Is there a bond in the 4fδ state of OHe⁹⁺?

An electron in ℝ³ has H = −½Δ − 8/r_A − 2/r_B in atomic units, with A and B fixed R apart. In ξ = (r_A+r_B)/R and η = (r_B−r_A)/R, the level that becomes 4f in the united atom, 4fδ, has axial angular momentum m = 2, no node in ξ and one node in η. With its energy E(R), does W = E + 16/R have a well, or dip under its limit at infinite R?

Bounds are rounded outwards (lower ones down, upper ones up), with distances after "good to" rounded up. The percentage and the limit on t come from the printed numbers, and are rounded down.

3dδ and 4fδ never cross, so at large R they end at −32/9 (n = 3 on A) and −2 (n = 4 on A), 4fδ with parabolic numbers n₁ = 0, n₂ = 1. There W ≈ −2 + 14/R − 3/(2R²) + 9/(4R³) (uncertified), which repels at long range through the charges 2 and 7 of the fragments.

With E = −2p²/R², 2r_Ar_B(H−E) is the sum of X = −∂(ξ²−1)∂ + 4/(ξ²−1) + p²(ξ²−1) − 10Rξ on ξ > 1 and Y = −∂(1−η²)∂ + 4/(1−η²) + p²(1−η²) − 6Rη on |η| < 1. X's lowest eigenvalue α and Y's second β grow with p and cancel at the level, so 4fδ lies above a trial energy exactly when α + β > 0 there. On Laguerre and Legendre series, X and Y are diagonal plus a sum of squares. Dropping the squares beyond a cut gives exact floors under α and β, and zeroing the coefficients beyond it gives ceilings. At R = 40, cuts at N Laguerre and L Legendre terms give:
N | L | W ≥ | W ≤ | above −2?
2 | 15 | −3.651 | −1.336 | undecided
2 | 17 | −2.152 | −1.480 | undecided
2 | 19 | −2.085 | −1.574 | undecided
2 | 21 | −1.827 | −1.624 | yes
2 | 24 | −1.667 | −1.647 | yes
2 | 27 | −1.652 | −1.650 | yes

By the virial theorem the product RE falls as R grows, with slope −⟨−½Δ⟩. So a floor under E at R keeps W ≥ −2 inwards as far as (RE + 16)/(−2). From R = 40:
E(40) ≥ −2.06, so RW ≥ 40×(−2.06) + 16 = −66.4, good to 33.2.
E(33.2) ≥ −2.07, so RW ≥ 33.2×(−2.07) + 16 = −52.724, good to 26.4.
E(26.4) ≥ −2.08, so RW ≥ 26.4×(−2.08) + 16 = −38.912, good to 19.5.
E(19.5) ≥ −2.11, so RW ≥ 19.5×(−2.11) + 16 = −25.145, good to 12.6.
E(12.6) ≥ −2.17, so RW ≥ 12.6×(−2.17) + 16 = −11.342, good to 5.7.
E(5.7) ≥ −2.39, so RW ≥ 5.7×(−2.39) + 16 = 2.377, which isn't negative.
These 6 steps (60 ms) prove W ≥ −2 for all R ≤ 40. They exclude neither a well above −2 nor one beyond 40. The 14/R alone would allow steps of 14/2 ≈ 7; the first is 6.8, and the shortest but the last 6.8.

At R = 40, E ≤ −2.0509 lies at least 0.0509 under −2, which is at least 12.7% of the repulsion 16/40. Multiplying both charges by t and dividing R by t multiplies E by t² and the repulsion by t³, so 4fδ would dip under its limit for t < 0.127.